Grand potential of free fermions on a two-dimensional net with coordination 4 and 5 at T = 1

The infinite net has sites A, B and C in each cell (r₁,r₂). The bonds are A–A(0,1), A–B, A–C, A–C(−1,0), B–B(0,1), B–C, C–C(0,1) and their translates, where a bare letter means cell 0. Spinless fermions hop with the one-particle matrix h, whose elements are −1 on every bond, with site energies −1 on A, C and 1 on B measured from the chemical potential. With Boltzmann's constant 1, bound W = −1/6 − T ln 2 − Ω, where Ω is the grand potential per site.

Bounds are rounded outwards (lower ones down, upper ones up), and the gaps between them come from the printed numbers.

Over h's eigenvalues ε, Ω = ⟨ε⟩/2 − T⟨ln 2cosh(ε/2T)⟩. So W is the mean of g(x) = ln cosh((1/2)√x) over the spectrum of x = h². As a sum of T ln(1 + x/ν²) over Matsubara frequencies ν, g has derivatives of alternating sign. The largest absolute row sum of h is 6, so x ≤ 36.

Summing the squares in a row of hᵏ gives the diagonal of h²ᵏ.
At A and C, h²: 6×1² = 6; h⁴: 6² + 3² + 9×2² + 6×1² = 87; h⁶: 16² + 3×15² + 14² + 12² + 2×9² + 2×6² + 2×4² + 16×3² + 2² + 5×1² = 1690; h⁸: 87² + 65² + 2×52² + 3×48² + 2×44² + 2×36² + 2×28² + 2×27² + 25² + 22² + 2×18² + 4×16² + 2×12² + 2×8² + 9×6² + 5² + 15×4² + 5×1² = 37395.
At B, h²: 5×1² = 5; h⁴: 5² + 6×2² + 6×1² = 55; h⁶: 4×12² + 7² + 14×3² + 2×2² + 6×1² = 765; h⁸: 55² + 4×36² + 2×25² + 4×22² + 2×16² + 4×8² + 8×6² + 16×4² + 2×2² + 4×1² = 12719.

For k = 0, 1, …, the moments mₖ = ⟨xᵏ⟩ begin 1, 17/3, 229/3, 4145/3, 87509/3, 2021137/3, 49338349/3, 416112453. The means of (36 − x)xᵏ begin 91/3, 383/3, 4099/3, 61711/3, 1129187/3, 23422583/3.

A Gauss, Radau or Lobatto rule replaces the spectrum by a few weighted nodes with the same moments up to order K, fixing none, one or both ends of x's range as nodes. The others are the roots of a polynomial that is orthogonal under the weight which vanishes at those ends. The rule integrates a Hermite interpolant of g, whose remainder has one sign, so rules with a node at 0 give lower bounds and the others upper bounds.
K = 1: Lobatto gives (91/108) g(0) + (17/108) g(36), so W ≥ 0.363.
   Gauss gives g(17/3), so W ≤ 0.586.
K = 2: Radau gives (398/687) g(0) + (289/687) g(229/17), so W ≥ 0.490.
   Radau gives 0.9541 g(383/91) + (398/8679) g(36) ≈ 0.433 + 0.106, so W ≤ 0.539.
K = 3: Lobatto gives 0.5112 g(0) + 0.47154 g(4099/383) + 0.017225 g(36) ≈ 0 + 0.4620 + 0.0398, so W ≥ 0.501.
   Gauss, from the roots of 199x² − 4271x + 9012, gives 0.8029 g(2.372) + 0.1971 g(19.09) ≈ 0.2177 + 0.2964, so W ≤ 0.515.
K = 4: Radau, from the roots of 2253x² − 67306x + 357317, gives 0.4139 g(0) + 0.48526 g(6.9047) + 0.10083 g(22.969) ≈ 0 + 0.3350 + 0.1726, so W ≥ 0.5076.
   Radau, from the roots of 28290x² − 505723x + 854189, gives 0.742905 g(1.8886) + 0.249437 g(15.988) + 0.00765821 g(36) ≈ 0.16310 + 0.33032 + 0.01769, so W ≤ 0.5112.
K = 5: Lobatto, from the roots of 854189x² − 22440654x + 102536249, gives 0.38264 g(0) + 0.480831 g(5.88955) + 0.1331887 g(20.38175) + 0.0033381 g(36) ≈ 0 + 0.290856 + 0.209779 + 0.007709, so W ≥ 0.50834.
   Gauss, from the roots of 221843x³ − 8226258x² + 69500215x − 72409936, gives 0.6270672 g(1.209322) + 0.3101701 g(10.73901) + 0.06276269 g(25.13311) ≈ 0.09037 + 0.30472 + 0.11424, so W ≤ 0.50933.

Gaps are relative to the last row's midpoint, W ≈ 0.509, and some odd K are skipped.
K | W ≥ | W ≤ | gap/W
6 | 0.50884 | 0.50913 | 0.057%
7 | 0.508905 | 0.508987 | 0.016%
8 | 0.508943 | 0.508969 | 0.0051%
10 | 0.5089522 | 0.5089546 | 0.00047%
12 | 0.50895303 | 0.50895326 | 4.5×10⁻⁵%
These rules and 20 exact moments took 0.1 s. The high-temperature series begins with about 0.70833 − 0.39757 + 0.47975 − 0.76867 ≈ 0.02184, with growing terms from the second on. At K = 8, knowing only x ≤ 72 gives W ≤ 0.508978, and having no ceiling W ≤ 0.508987, which multiply the gap by 1.3 and 1.7.

Now reverse the hopping's sign on the bonds A–A(0,1) and A–C and their translates.
At A, h²: 6×1² = 6; h⁴: 6² + 3×2² + 7×1² = 55; h⁶: 12² + 10² + 3×9² + 6² + 4×3² + 2×2² + 19×1² = 586.
At B, h²: 5×1² = 5; h⁴: 5² + 4×2² + 6×1² = 47; h⁶: 11² + 3×10² + 6² + 6×3² + 14×1² = 525.
At C, h²: 6×1² = 6; h⁴: 6² + 5×2² + 7×1² = 63; h⁶: 12² + 2×11² + 2×10² + 9² + 4×3² + 2×2² + 19×1² = 730.
The moments become 1, 17/3, 55, 1841/3, 21941/3, 272377/3, …, first differing at m₂. With the same K for both models, it takes K = 3 to prove that this lowers Ω, by W ≥ 0.533 against the old bound, W ≤ 0.515.